Two-sided bounds on the π ionization energies of 4-aminobenzoic acid

4-Aminobenzoic acid, C₇H₇NO₂, has the SMILES Nc1ccc(C(=O)O)cc1, whose order numbers its heavy atoms. It is held planar, with these (y, z) in Å: N1 (−0.07, −3.08), C2 (−0.07, −1.70), C3 (−1.28, −0.98), C4 (−1.27, 0.41), C5 (−0.06, 1.12), C6 (−0.11, 2.59), O7 (−1.12, 3.27), O8 (1.13, 3.17), C9 (1.15, 0.40), C10 (1.15, −0.99), H on N1 (0.79, −3.60), H on N1 (−0.94, −3.59), H on O8 (0.95, 4.13). The other hydrogens lie on the outer bisectors, with C–H = 1.09 Å. Ĥ is the Coulomb Hamiltonian of 8 of its 12 valence π electrons (64 electrons in all are frozen) in 8 orbitals: π₃² π₄² π₅² π₆² of Hartree–Fock (RHF) in 6-31G, and the 4 virtual π combinations closest to the STO-3G space. Its rounded integrals define a finite-basis problem, not the continuum one. Energies are in eV, with totals counted from E(RHF) = −473.163 Eh. The Fock levels are π₃ −13.10 (42% on O8), π₄ −12.21 (31% on N1), π₅ −9.53 (27% each on C10 and C3), π₆ −8.25 (27% on C5), π₇ 4.45 (25% on C6), π₈ 6.16, π₉ 8.32 (31% on C6) and π₁₀ 12.60 (20% on C5). Percentages are uncertified weights of orbitals on atoms and, below, of vectors in excitations i → a of the RHF determinant (only the largest are listed).

ψ is the lowest of 1764 ¹A′ states (in Cs). Bound the vertical ionization energies I₁ ≤ I₂ ≤ …, counted within each symmetry, to ²A″ states of C₇H₇NO₂⁺ in the same orbitals, with trial spaces of up to n + 1 holes and n particles (1h, 2h1p, …) and sharp floors under higher levels. Bounds are rounded outwards. Widths are taken from the printed bounds; other table entries, intermediate steps and diagnostics use unrounded values.

As exceptions, the intervals for I + ε and comparisons between bounds come from the printed numbers. In the tables, the Ritz value θ₁ is an upper bound, and so is rounded up.

A converged Temple bound fixes ψ's energy at −1.6197. Counted from there, Ritz values θ_j are upper bounds on I_j. Let W be the Gram matrix of their residuals, with W₁₁ = σ₁². Let β_m be level m + 1, rounded down after an untimed diagonalization and proved by a Cholesky factorization, so that I_(m+1) ≥ β_m. If θ_m < β_m, the eigenvalues of the m×m matrix θ_j δ_jk − W_jk/√((β_m − θ_j)(β_m − θ_k)) are lower bounds on I₁ to I_m (Lehmann; Temple for m = 1).

²A″ has 2352 states, beginning with 90% π₆ hole, 89% π₅ hole, 76% π₄ hole and 74% π₃ hole, and β₁ = 9.45, β₂ = 11.25 and β₃ = 12.22. The bare π₆ hole has θ = 8.245 + 1.620, and 26% of its variance is from 2h1p terms; its largest part is 14% π₅² π₆ → π₈². At 3h2p, θ₁ = 8.099, θ₂ = 9.533, W₁₁ = 3.687, W₂₂ = 2.948 and |W₁₂| = 0.001072. Temple gives I₁ ≥ 8.099 − 3.687/(9.45 − 8.099) ≈ 5.36. For m = 2 the diagonal is 8.099 − 3.687/3.151 = 6.93 and 9.533 − 2.948/1.717 = 7.82, and the coupling 0.001072/√(3.151×1.717) = 0.000461, so I₁ ≥ 6.92 and I₂ ≥ 7.81.
space | size | ms | θ₁ | σ₁ | I₁ ≥ (m = 1) | I₁ ≥ (m = 2) | I₁ ≥ (m = 3) | I₂ without β₁ | I₃ without β₂
1h | 4 | 10 | 9.87 | 5.98 | – | −309 | – | [−15.97, 11.16] | ≤ 13.84
2h1p | 68 | 8 | 9.19 | 5.22 | −93.18 | −21.99 | – | [−4.00, 10.51] | ≤ 12.52
3h2p | 412 | 17 | 8.10 | 1.92 | 5.36 | 6.92 | 4.30 | [7.81, 9.54] | [8.43, 11.44]
4h3p | 1176 | 160 | 8.04 | 1.21 | 7.00 | 7.58 | 7.67 | [9.07, 9.48] | [9.54, 11.30]
5h4p | 1940 | 720 | 8.004 | 0.263 | 7.955 | 7.982 | 7.987 | [9.436, 9.454] | [11.14, 11.26]
6h5p | 2284 | 1000 | 8.0026 | 0.109 | 7.9942 | 7.9988 | 7.9997 | [9.4503, 9.4527] | [11.235, 11.254]
At 6h5p, m = 3 is 2.9 times as tight as Temple.

The best bounds, including those from β, compare with Koopmans' theorem (ε is the Fock level, as rounded) as follows, for the distinct tabulated levels enclosed to within 2 eV:
state | largest part | I | width/I | Koopmans' −ε | I + ε
1 ²A″ | 90% π₆ hole | [7.9997, 8.0026] | 0.036% | 8.25 | [−0.2503, −0.2474]
2 ²A″ | 89% π₅ hole | [9.4503, 9.4527] | 0.025% | 9.53 | [−0.0797, −0.0773]
3 ²A″ | 76% π₄ hole | [11.25, 11.254] | 0.036% | 12.21 | [−0.960, −0.956]